A ground-state bootstrap for a spin-½ chain with XYY, YYX, XZ, ZX and Z terms

Each site n ∈ ℤ has a spin ½, with Pauli matrices Xₙ, Yₙ, Zₙ, and

H = Σₙ [XₙYₙ₊₁Yₙ₊₂ + YₙYₙ₊₁Xₙ₊₂ − XₙZₙ₊₁ − ZₙXₙ₊₁ + 0.5 Zₙ].

Without a trial state, bound ⟨XₙZₙ₊₁⟩ and the energy per site, e, in every translation-invariant ground state.

Bounds are rounded outwards (lower ones down, upper ones up). Widths and percentages come from the printed bounds.

A ground state is stationary and no local operator A can lower its energy, so ⟨[H, A]⟩ = 0 and ⟨A†[H, A]⟩ ≥ 0. Here

[H, Xₙ] = 2i(0.5Yₙ − Xₙ₋₁Yₙ − YₙXₙ₊₁ − Xₙ₋₂Yₙ₋₁Zₙ − Xₙ₋₁ZₙYₙ₊₁ − Yₙ₋₁ZₙXₙ₊₁ − ZₙYₙ₊₁Xₙ₊₂),
[H, Yₙ] = 2i(−0.5Xₙ + Xₙ₋₁Xₙ − Zₙ₋₁Zₙ + XₙXₙ₊₁ − ZₙZₙ₊₁ + Yₙ₋₂Yₙ₋₁Zₙ + ZₙYₙ₊₁Yₙ₊₂),
[H, Zₙ] = 2i(Zₙ₋₁Yₙ + YₙZₙ₊₁ + Xₙ₋₂Yₙ₋₁Xₙ − Yₙ₋₂Yₙ₋₁Yₙ + Xₙ₋₁XₙYₙ₊₁ + Yₙ₋₁XₙXₙ₊₁ + XₙYₙ₊₁Xₙ₊₂ − YₙYₙ₊₁Yₙ₊₂).

A semidefinite program over locally translation-invariant density matrices on four spins gives only ⟨XₙZₙ₊₁⟩ ≥ −0.708. Each line adds one equation, or the real part of one inequality, rescaled and with its strings translated to the origin. It was picked for its gain and brevity, from up to 12 violated ones tried at that step. Its value at the previous optimum and the program's new bound follow.
- A = X₁Y₂: ⟨2X₁ − X₁X₂ − 2X₁Z₂ + Y₁Y₂ − 2Z₁X₃ + 2X₁X₂X₃ − 2X₁Y₂Y₃ − 2X₁Z₂Z₃ − 2X₁Y₂Z₃Y₄ + 2X₁Z₂Y₃Y₄⟩ = 0 (was 1.41), and now ⟨XₙZₙ₊₁⟩ ≥ −0.703.
- A = Y₁ + Y₂ − iX₁X₂: ⟨X₁ − Z₁ + 4X₁Z₂ − 2Y₁Y₂ + 4Z₁X₂ − 2X₁X₃ − 2X₁Y₂Y₃ − 2Y₁Y₂X₃ − 2Y₁Z₂Y₃⟩ ≥ 2 (was −7.75), and now ⟨XₙZₙ₊₁⟩ ≥ −0.647.
- A = X₁Y₂ − iX₁Z₂: ⟨Z₁ + 10X₁Z₂ − 4Y₁Y₂ − 12X₁Y₂Y₃ + 4X₁Z₂X₃ − 4Y₁Y₂X₃ − 4X₁Y₂Y₃X₄⟩ ≥ 0 (was −9.07), and now ⟨XₙZₙ₊₁⟩ ≥ −0.478.
- A = X₂ − iY₂ + 2iX₁Y₂: ⟨6X₁ − 9Z₁ + 17X₁Z₂ + 7Z₁X₂ − 4X₁X₃ − 4X₁X₂Z₃ − 15X₁Y₂Y₃ − 7Y₁Y₂X₃ + 4Z₁X₂X₃ + 4X₁X₂Y₃Y₄⟩ ≥ 5 (was 1.85), and now ⟨XₙZₙ₊₁⟩ ≥ −0.463.

Starting afresh from ⟨XₙZₙ₊₁⟩ ≤ 0.708:
- A = Y₁X₂ − 3iZ₁X₂: ⟨Z₁ − 4X₁Z₂ − 12Y₁Y₂ + 42Z₁X₂ − 20X₁Y₂Y₃ + 12X₁Z₂X₃ − 60Y₁Y₂X₃ − 12X₁Y₂Y₃X₄⟩ ≥ 0 (was −2.83), and still ⟨XₙZₙ₊₁⟩ ≤ 0.708.
- A = 2Z₁X₂ − iZ₁Y₂: ⟨8X₁ − 5Z₁ + 2X₁Z₂ + 22Z₁X₂ − 16X₁Y₂Y₃ − 28Y₁Y₂X₃ + 8Z₁X₂Z₃ − 8X₁Y₂Y₃Z₄ − 8Y₁Y₂X₃Z₄⟩ ≥ 4 (was 1.11), and still ⟨XₙZₙ₊₁⟩ ≤ 0.708.
- A = Z₁Y₂: ⟨2Z₁ − 2X₁X₂ + Z₁X₂ − 2X₁X₃ + 2Y₁Y₃ − 2Z₁X₂X₃ − 2Z₁Y₂Y₃ + 2Z₁Z₂Z₃ − 2X₁Y₂X₃Y₄ + 2Y₁Y₂Y₃Y₄ − 2Z₁Z₂Y₃Y₄⟩ = 0 (was 2.13), and now ⟨XₙZₙ₊₁⟩ ≤ 0.706.
- A = Y₁X₂: ⟨2X₁ − X₁X₂ + Y₁Y₂ − 2Z₁X₂ − 2X₁Z₃ + 2X₁X₂X₃ − 2Y₁Y₂X₃ − 2Z₁Z₂X₃ + 2Y₁Y₂Z₃X₄ − 2Y₁Z₂Y₃X₄⟩ = 0 (was −0.62), and now ⟨XₙZₙ₊₁⟩ ≤ 0.703.

Starting afresh from e ≤ 2.077:
- A = X₁ + iY₁X₂: ⟨2X₁ − 3Z₁ + 4X₁Z₂ + 8Z₁X₂ − 4X₁X₃ + 4X₁X₂Z₃ − 6X₁Y₂Y₃ + 4X₁Z₂X₃ − 10Y₁Y₂X₃⟩ ≥ 4 (was −17.84), and now e ≤ 0.290.
- A = X₁Y₂: ⟨Z₁ − 3X₁Z₂ − Z₁X₂ + 3X₁Y₂Y₃ + Y₁Y₂X₃⟩ ≤ 0 (was 1.47), and now e ≤ 0.156.
- A = Y₁ + iZ₁Z₂: ⟨Z₁ − 8X₁Z₂ + 4Y₁Y₂ − 8Z₁X₂ + 4Z₁Z₃ + 6X₁Y₂Y₃ + 6Y₁Y₂X₃ − 4Y₁Y₂Z₄⟩ ≤ −4 (was 3.52), and now e ≤ 0.039.

The state may be averaged over complex conjugation and over the Pauli strings that commute with H, which settles many equations. With the remaining ones that fit the window (for single strings A within it), and the inequalities of all A on k adjacent spins, the bounds are as follows. Widths are those of e, relative to the estimate |e| ≈ 2.21234 from the trial state below.

spins | k | equations | ⟨XₙZₙ₊₁⟩ | e | width / |e| | time
3 | 1 | 1 | −0.689 to 0.708 | −2.758 to 0.086 | 129% | 0.06 s
4 | 2 | 5 | −0.341 to 0.684 | −2.250 to −0.405 | 83% | 0.1 s
5 | 3 | 22 | 0.039 to 0.601 | −2.22125 to −1.019 | 54% | 2 s
6 | 3 | 94 | 0.118 to 0.592 | −2.218 to −1.045 | 53% | 24 s

A matrix-product state of bond dimension 32 has ⟨XₙZₙ₊₁⟩ = 0.5900 and proves e ≤ −2.21234. On five spins:

conditions | ⟨XₙZₙ₊₁⟩
equations only | −0.634 to 0.654
equations, k = 1 | −0.504 to 0.654
equations, k = 2 | −0.284 to 0.644
equations, k = 3 | 0.039 to 0.601
e ≤ −2.21234 only | 0.565 to 0.609
equations, k = 3, e ≤ −2.21234 | 0.574 to 0.600

The interval from commutators, of width 0.562, is 13 times wider than the one from the trial energy, of width 0.044. On five spins positivity alone gives e ≥ −2.22210, and commutators raise that to −2.22125, closing about 9% of its gap to −2.21234. Without a trial state, the best bounds are 0.118 ≤ ⟨XₙZₙ₊₁⟩ ≤ 0.592 and −2.218 ≤ e ≤ −1.045. They come from the first table's row for six spins. The programs' certificates are not printed.